Four spinless fermions in a triple well, in one dimension

Four spinless fermions (ħ = m = 1) move in the continuum on the whole line, in the potential v(x) = −4/cosh²(x + 3) − 4.5/cosh²(x) − 4/cosh²(x − 3). They have the Rydberg-dressed repulsion w(r) = 1/[1 + r⁶]. E is the lowest level, and E′ the second level.

Bounds, including those on v and orbital energies, are rounded outwards (lower ones down, upper ones up). Gaps come from the printed numbers.

Cutting the line at ±12 with Neumann conditions can only lower E, and v ≥ −0.001 outside. With one, two, three or four particles out there, their repulsion dropped and the rest bounded as below, the energy is at least −9.123 − 0.001 = −9.124, −6.249 − 2 × 0.001 = −6.251, −3.364 − 3 × 0.001 = −3.367 or −4 × 0.001 = −0.004. So a lower bound for |x| < 12 holds on the whole line, up to −9.124.

Inside the cuts, orbitals 1 to 7 have energies of at least −3.364, −2.898, −2.886, −1.591, −1.139, −0.796, −0.178. Dropping w gives E ≥ −3.364 − 2.898 − 2.886 − 1.591 = −10.739.

A preliminary trial state gives E ≤ −10.28. Bazley's inequality w ≥ P[P(w + c)⁻¹P]⁻¹P − c holds for any projection P and shift c > 0. If P keeps the orbital products with energy under the cutoff −10.28 + 6c, all others stay at or above −10.28, and a finite matrix gives the bound. Projected singly, the pairs in the orbitals (1,2,3,4), even or odd under exchange, would trade means for harmonic means:
pair | number | ⟨w⟩ | 1/⟨1/(w + 0.05)⟩ − 0.05
(1,2) odd | 1 | 0.021 − 0.007 ≈ 0.014 | 0.005
(1,3) odd | 1 | 0.028 − 0.016 ≈ 0.012 | 0.005
(1,4) odd | 1 | 0.411 − 0.127 ≈ 0.284 | 0.063
(2,3) odd | 1 | 0.39809 − 0.39755 ≈ 0.00054 | 0.00017
(2,4) odd | 1 | 0.117 − 0.039 ≈ 0.078 | 0.014
(3,4) odd | 1 | 0.117 − 0.030 ≈ 0.087 | 0.015
First order is about −10.739 + 0.014 + 0.012 + 0.284 + 0.00054 + 0.078 + 0.087 ≈ −10.263. The cutoff −9.98 keeps two states and gives −10.618. The best trial state's main configurations in the first eight orbitals have these uncertified weights.
orbitals | energy | in that matrix's lowest state | in the best trial state
(1,2,3,4) | −3.364 − 2.898 − 2.886 − 1.591 = −10.739 | 1.0000 | 0.9896
(1,2,3,6) | −3.364 − 2.898 − 2.886 − 0.796 = −9.944 | left out | 0.0029
(1,2,4,5) | −3.364 − 2.898 − 1.591 − 1.139 = −8.992 | left out | 0.0014
(2,3,4,5) | −2.898 − 2.886 − 1.591 − 1.139 = −8.514 | left out | 0.0007
(1,3,4,6) | −3.364 − 2.886 − 1.591 − 0.796 = −8.637 | left out | 0.0005
(2,3,4,7) | −2.898 − 2.886 − 1.591 − 0.178 = −7.553 | left out | 0.0005
(1,2,5,6) | −3.364 − 2.898 − 1.139 − 0.796 = −8.197 | left out | 0.0004
all others | – | under 0.0005 | 0.0040

Rayleigh–Ritz with walls at ±12 gives upper bounds, and gaps are relative to w's effect, 0.452.
c | cutoff | Neumann states | lower | upper | gap | time
0.05 | −9.98 | 2 | −10.62 | −10.26 | 80% | 30 ms
0.2 | −9.08 | 6 | −10.49 | −10.26 | 51% | 40 ms
0.3 | −8.48 | 16 | −10.43 | −10.26 | 38% | 50 ms
0.5 | −7.28 | 49 | −10.38 | −10.27 | 24% | 70 ms
0.7 | −6.08 | 136 | −10.338 | −10.281 | 13% | 0.13 s
1 | −4.28 | 479 | −10.312 | −10.287 | 5.5% | 0.37 s
With fewer states, Neumann cuts at ±4 give −10.735 inside but only −11.168 outside, and walls there give −9.827. Neumann cuts at ±6 give −10.312 inside and −9.163 outside, and walls there give −10.287. Altogether −10.312 ≤ E ≤ −10.287.

The same method encloses the other states.
state | bound without w (inside the cuts) | main orbitals and weight | lower | upper | minus E
second level | −10.287 | (1,2,3,5), 98% | −9.886 | −9.862 | [0.401, 0.450]
third level | −9.944 | (1,2,3,6), 95% | −9.538 | −9.515 | [0.749, 0.797]

Other repulsions give:
w | E | E′ − E
0.1/[1 + r⁶] | [−10.69079, −10.69037] | [0.44936, 0.45019]
0.25/[1 + r⁶] | [−10.6226, −10.6202] | [0.4439, 0.4486]
0.5/[1 + r⁶] | [−10.5140, −10.5059] | [0.4320, 0.4477]
1.5/[1 + r⁶] | [−10.124, −10.082] | [0.329, 0.458]